Weighted clusters for the spin-1/2 Heisenberg model on the Shastry–Sutherland lattice with centred triangles, J = (1, −0.5, 0.5, 1)

Spins 1/2 sit on the infinite Shastry–Sutherland lattice with centred triangles. Its 2D cell has eight sites (A1 to A4, B1 to B4), and A2(0,−1) is A2 shifted by (0,−1) cells. Each cell's 22 bonds form four symmetry classes:
class 1, J₁ = 1: A1–A2, A1–A2(0,−1), A1–A3, A1–A3(1,0), A2–A4, A2–A4(1,0), A3–A4, A3–A4(0,−1) (making a connected net)
class 2, J₂ = −0.5: A1–A4, A2–A3(1,1) (making dimers)
class 3, J₃ = 0.5: A1–B3, A2–B1, A3–B2, A4–B4 (spokes, making dimers)
class 4, J₄ = 1: A1–B1, A1–B2, A2–B3(0,1), A2–B4(1,0), A3–B3(−1,0), A3–B4(0,−1), A4–B1, A4–B2 (spokes, making squares)
H = Σ J Sᵢ·Sⱼ counts each bond once, with ħ = 1. Bound the ground-state energy per site, e.

Bounds are rounded outwards (lower ones down, upper ones up). Unless stated otherwise, gaps and percentages come from the printed numbers.

Let c₁, c₂, c₃, c₄ be the means of ⟨S·S⟩ over each class. Then e = c₁ − 0.125 c₂ + 0.25 c₃ + c₄. Adding angular momenta shows −c₂ ≥ −1/4 on a bond, 2c₁ + 2c₄ ≥ −3/2 on a four-arm star (A1, A2, A3, B1, B2) and c₁ + c₃ + c₄ ≥ −3/4 on a triangle (A1, A2, B1). Multiplying by 0.125, 0.375 and 0.25 and summing gives e ≥ −0.7813.

Any state bounds e from above. These repeat a unit along the given cell vectors, perhaps with commuting or disjoint gates on top, so that interval arithmetic can evaluate them on the infinite lattice.
optimized unit | repeated by | e ≤
eight unentangled spins | (1,0) (0,1) | −0.4687
eight spins with 22 commuting gates exp(−iθSᶻSᶻ), one a bond, in local axes | (1,0) (0,1) | −0.5927
one 16-site cluster | (1,1) (1,−1) | −0.5811
one 16-site cluster joined by four 4-site gates | (1,0) (0,2) | −0.6094

For Anderson's cluster bound, spread one cell's total couplings, 8 for c₁, −1 for c₂, 2 for c₃ and 8 for c₄, over the matching terms in a cluster, to make an operator W. Averaged over its symmetry copies, ⟨W⟩ = 8e in the ground state, so e ≥ λ/8 for its lowest eigenvalue λ. The weights can be tuned, and other terms added with weights that cancel over equivalent places, since neither changes that average. These are six of 50 clusters tried with tuned weights, each the best trade-off of bound and simplicity in its size range, except IV, picked as a weaker contrast:
I, a class-2 bond with four of its ten neighbours: A1, A4, B1, B2, A2, A3
II, A1 with seven of its eight neighbours: A1, A4, B1, B2, A2, A3, A2(0,−1), A3(1,0)
III, A1 with its eight neighbours and two further sites: A1, B3, A4, B1, B2, A2, A3, A2(0,−1), A3(1,0), A2(−1,0), A3(0,1)
IV, a class-1 square with eight of its 16 neighbours: A1, A2, A4(1,0), A3(1,0), B1, B3, B2(1,0), B4(1,0), A4, A1(1,0), A2(0,−1), A3(1,1)
V, A1 with its eight neighbours and four further sites: A1, B3, A4, A2(0,−1), A3(1,0), B4(1,−1), B1, B2, A2, A3, B4, A2(−1,0), A3(0,1)
VI, a class-2 bond with its ten neighbours and four further sites: A1, A4, B1, B2, A2, A3, B3, B4, A2(−1,0), A2(0,−1), A3(1,0), A3(0,1), B3(−1,1), B4(1,−1), A2(−1,−1), A3(1,1)

The table has certified lower bounds on e, with the number of free weights in brackets. The gap is from a row's best bound to the best trial state's energy, relative to that energy's magnitude, 0.6094.
cluster | sites | bonds by class | equal weights | tuned weights | added pair terms | added four-site terms | gap | seconds
I | 6 | 4+1+2+4 | −0.7188 | none free | none free | none free | 18% | <0.1
II | 8 | 6+2+2+4 | −0.6730 | −0.6589 (4) | none free | −0.6589 (12) | 8.1% | 0.2
III | 11 | 8+3+3+6 | −0.6850 | −0.6490 (8) | −0.6484 (13) | not run | 6.4% | 0.5
IV | 12 | 8+4+4+8 | −0.7788 | −0.7509 (2) | −0.7425 (3) | −0.7421 (9) | 22% | 0.6
V | 13 | 8+3+4+10 | −0.6987 | −0.6458 (11) | −0.6447 (22) | not run | 5.8% | 4
VI | 16 | 8+5+4+12 | −0.6931 | −0.6433 (6) | −0.6415 (12) | not run | 5.3% | 26
On VI, tuned weights close 59% of the gap from −0.6931 and added pair terms 2.2%. The 11 sites of III beat the 12 of IV by 0.0937.

Number the sites of V from 1 to 13. Each row's terms share its weight evenly.
for | terms | equal weight | mean in a ground state of that W | tuned weight
c₁ | 1–4, 1–5 | 2 | −0.212 | 2.4
c₁ | 1–9, 1–10 | 2 | −0.375 | 2.2
c₁ | 3–9, 3–10 | 2 | −0.355 | 1.6
c₁ | 3–12, 3–13 | 2 | −0.280 | 1.8
c₂ | 1–3 | −1/3 | 0.224 | −2.2
c₂ | 4–5 | −1/3 | 0.250 | 0.8
c₂ | 12–13 | −1/3 | 0.250 | 0.4
c₃ | 1–2 | 0.5 | 0.167 | −0.1
c₃ | 3–11 | 0.5 | 0.170 | −0.1
c₃ | 7–9, 8–10 | 1 | 0.247 | 2.2
c₄ | 1–7, 1–8 | 1.6 | −0.322 | 3.9
c₄ | 2–4, 2–5 | 1.6 | −0.480 | 0.5
c₄ | 3–7, 3–8 | 1.6 | −0.313 | 3
c₄ | 4–6, 5–6 | 1.6 | −0.465 | 0.4
c₄ | 11–12, 11–13 | 1.6 | −0.495 | 0.2
Equal weights let c₄ be −0.495 on 11–12 but −0.313 on the equivalent 3–7. Tuning gives these two terms the weights 0.10 and 1.5, and both means become −0.406 in a mixture of the tuned W's lowest states. For total Sᶻ = 1/2, 3/2, 5/2, 7/2, 9/2, W's lowest levels are −5.1670, −5.1670, −5.0976, −4.9325, −4.4099, and no other sector goes below the least of them. With these rounded weights, interval Cholesky factorization proves W ≥ −5.1671, so e ≥ −0.6459. The table's −0.6458 comes from a separate certificate, with the weights tuned to seven decimals.

That optimum still tells apart operators that the lattice makes equivalent. Added terms equalize the sets (a), (b) and (c) in turn, each the best of up to four tried, using three of the eleven further free weights.
set | added terms | mean just before its turn | weight
(a) | S·S on 4–10, 5–9 | 0.215 | −0.287
(a) | S·S on 9–13, 10–12 | 0.236 | 0.287
(b) | S·S on 4–9, 5–10 | 0.213 | −0.287
(b) | S·S on 9–12, 10–13 | 0.238 | 0.287
(c) | S·S on 2–9, 2–10 | −0.272 | −0.058
(c) | S·S on 9–11, 10–11 | −0.227 | 0.058
The 15 earlier weights are now 2.326, 1.896, 1.788, 1.99, −2.309, 1.019, 0.29, −0.166, −0.017, 2.183, 3.558, 0.59, 3.144, 0.597, 0.111. With this rounding, W ≥ −5.1589, so e ≥ −0.6449, a gain of 0.001. With unrounded weights, the three steps bring 39%, 46% and 14% of the gain (99% in all, owing to rounding). The table's −0.6447 comes from a separate certificate, with all 22 free weights tuned to seven decimals.

The best lower bound is the table's entry for VI with added pair terms, whose certificate isn't printed. So −0.6415 ≤ e ≤ −0.6094, which is 0.1407 to 0.1728 below the unentangled state's −0.4687. Diagonalizing 16 sites with periods (1,1) (1,−1) gives an uncertified −0.6435, which the lower bound rules out for the infinite lattice.
uncertified mean | optimum of cluster VI | best trial state | difference × coefficient in e
c₁ | −0.2629 | −0.2368 | 0.0261
c₂ | 0.2355 | 0.2340 | 0.0002
c₃ | 0.2148 | 0.1875 | −0.0068
c₄ | −0.4029 | −0.3902 | 0.0127
The last column adds up to 0.0322, which differs from cluster VI's gap of 0.0321 owing to rounding.

Retuning cluster V, without added terms, at other values of J₄ gives these bounds, beside its uncertified means:
J₄ | e ≥ | c₁ | c₂ | c₃ | c₄
0.25 | −0.4043 | −0.35 | 0.22 | −0.07 | −0.05
0.5 | −0.4587 | −0.32 | 0.23 | 0.24 | −0.33
0.75 | −0.5477 | −0.29 | 0.24 | 0.24 | −0.38
1.25 | −0.7503 | −0.23 | 0.24 | 0.20 | −0.43
1.5 | −0.8596 | −0.21 | 0.24 | 0.18 | −0.45
2 | −1.0883 | −0.16 | 0.25 | 0.14 | −0.47
Used as a trial state at another J₄, the original ground state has energy e + (c₄)(J₄ − 1), which can't be below that row's bound. Since e ≤ −0.6094, J₄ = 2 gives c₄ ≥ (−1.0883 + 0.6094)/1 ≥ −0.479 and J₄ = 0.5 gives c₄ ≤ (−0.4587 + 0.6094)/(−0.5) ≤ −0.301.